Weighted cluster bounds for the periodic Anderson model on the chain at n = 15/8

Spin-½ electrons move on an infinite one-dimensional lattice. Each site i also has a second orbital, labelled i′. The bonds are j–(j+1). Each site has two bonds.

  H = −Σ_bonds t T_ij + Σ_sites [U₂ d_i′ + ε′ n_i′ − v T_ii′],

with T_ij = Σ_σ (c†_iσ c_jσ + h.c.), n_i = n_i↑ + n_i↓ and d_i = n_i↑ n_i↓. Here t = 1, U₂ = 8, ε′ = −2 and v = 0.5. There are n = 15/8 electrons per site, and e is the ground-state energy per site. How well do clusters of 2 to 4 sites, and stars, bound e from below?

Bounds are rounded outwards (lower ones down, upper ones up), and levels are rounded down unless marked “about”. Unless stated otherwise, gaps and percentages come from the printed numbers.

Single bonds. Sharing each site's terms equally among its bonds writes H as a sum of two-site operators h.
  1 per cell: h = −T_12 − 0.25(T_11′ + T_22′) + 4(d_1′ + d_2′) − (n_1′ + n_2′). With N = 0 to 8 electrons the lowest levels are 0, −1.25, −2.4438, −3.3525, −4.0490, −3.1065, −2.0466, 2 − 0.25√17 ≥ 0.9692 and 4.
A bond holds N = 15/4 on average, and the cheapest mixture has N = 3 and 4, with weights 1/4 and 3/4, so e ≥ 1/4 × (−3.3525) + 3/4 × (−4.049) ≥ −3.8749.

Stars. Give each site its own terms, with μ = −0.2, and half of each of its bonds. Its neighbours then enter through a single orbital 2, with hopping ½√(Σt²).
  Σt² = 2 × 1², so h = −√0.5 T_12 − 0.5 T_11′ + 8 d_1′ − 1.8 n_1′ + 0.2 n_1, with lowest levels 0, −1.9334, −2.6500, −3.1018, −2.3906, −1.4420 and 4.8 for N = 0 to 6.
So e ≥ −3.1018 − 0.2 × 1.875 = −3.4768.

Upper bounds come from trial states. Uncorrelated sites, filled at random so as to minimize just the on-site terms, have energy about −2.2747. A Hartree–Fock state in a doubled cell (local spins up to 0.49 per orbital, hardly any net spin) gives e ≤ −3.3125. Matrix-product states of bond dimension 16, 40 and 100 give e ≤ −3.3081, −3.3156 and −3.3163. A gap is the distance from a lower bound to −3.3163, relative to the energy −2.2747 + 3.3163 = 1.0416 gained over the uncorrelated sites.

Anderson's clusters. Averaging a ground state over the lattice's symmetries keeps its energy and gives equivalent terms equal means. So if a cluster operator h has the same total coefficient, for each type of term, as one cell of H − μ Σ (n_i + n_i′), then e − 1.875μ = ⟨h⟩, which is at least the lowest level λ of h over all sectors of particle number and Sᶻ. Each bound has its own best μ, and a cluster's means refer to a mixture of the lowest states of h with the right density. The table gives the lower bound on e when each total is shared equally, and when the shares are optimized.
row | sites | bonds | largest sector | equal weights | optimized | gap | seconds
(a) | 0 1 2 | 2 | 400 | −3.5108 | −3.4756 | 15% | 0.5
(b) | 0 1 2 3 | 3 | 4900 | −3.4743 | −3.4222 | 10% | 9

Number the sites as listed, from 1. Row (a) has bonds 12 23. In its certificate, at μ = −0.14, h is the sum over rows of the coefficient times the average of the operators.
operators | equal share | mean at equal shares (uncertified) | optimized coefficient, rounded
T_ii′, total −0.5:
  T_11′, T_33′ | 2/3 | 0.48 | 0
  T_22′ | 1/3 | 0.19 | −0.5
d_i′, total 8:
  d_1′, d_3′ | 2/3 | 0.004 | 0.02
  d_2′ | 1/3 | 0.002 | 7.98
n_i′, total −1.86:
  n_1′, n_3′ | 2/3 | 0.96 | −0.01
  n_2′ | 1/3 | 0.99 | −1.85
n_i, total 0.14:
  n_1, n_3 | 2/3 | 0.85 | 0
  n_2 | 1/3 | 1.00 | 0.14
The terms that leave no choice add −(T_12 + T_23)/2.
With 0, 1, 2, … electrons the lowest levels are about 0.00, −1.98, −2.73, −3.203, −3.208, −3.213, −3.213, −3.213, −3.208, −3.203, −2.52, −1.61, 4.56. The proved minimum gives e ≥ −3.2134 − 0.14 × 1.875 = −3.4759. A separate certificate, not shown, has less rounded coefficients, and its own minimum over all particle numbers gives −3.4756. Equal weights let ⟨T_11′⟩ exceed ⟨T_22′⟩ by 0.29, and the optimum brings both to about 0.30.

Reweighting (a) gains 0.0352, or 18% of its gap at equal weights. By the unrounded bounds of separate runs, reweighting only T_ii′ gives 46% of that gain, only n_i′ with n_i gives 44% and only d_i′ gives 2%. Reweighting all but T_ii′ gives 50%, all but n_i′ with n_i gives 53% and all but d_i′ gives 71%.

The gap 0.1593 of (a) splits among the terms of H by the difference of their uncertified means:
term | coefficient per site | mean in the bound | in the best trial state | part of the gap
T_ii′ | −0.5 | 0.3013 | 0.2875 | 0.007
T_ij | −1 | 1.3830 | 1.2277 | 0.155
d_i′ | 8 | 0.0027 | 0.0024 | −0.002
n_i′ | −2 | 0.9817 | 0.9821 | −0.001

Result: −3.4222 ≤ e ≤ −3.3163, a gap of 10%. The lower bound comes from row (b), by a separate certificate that is not shown.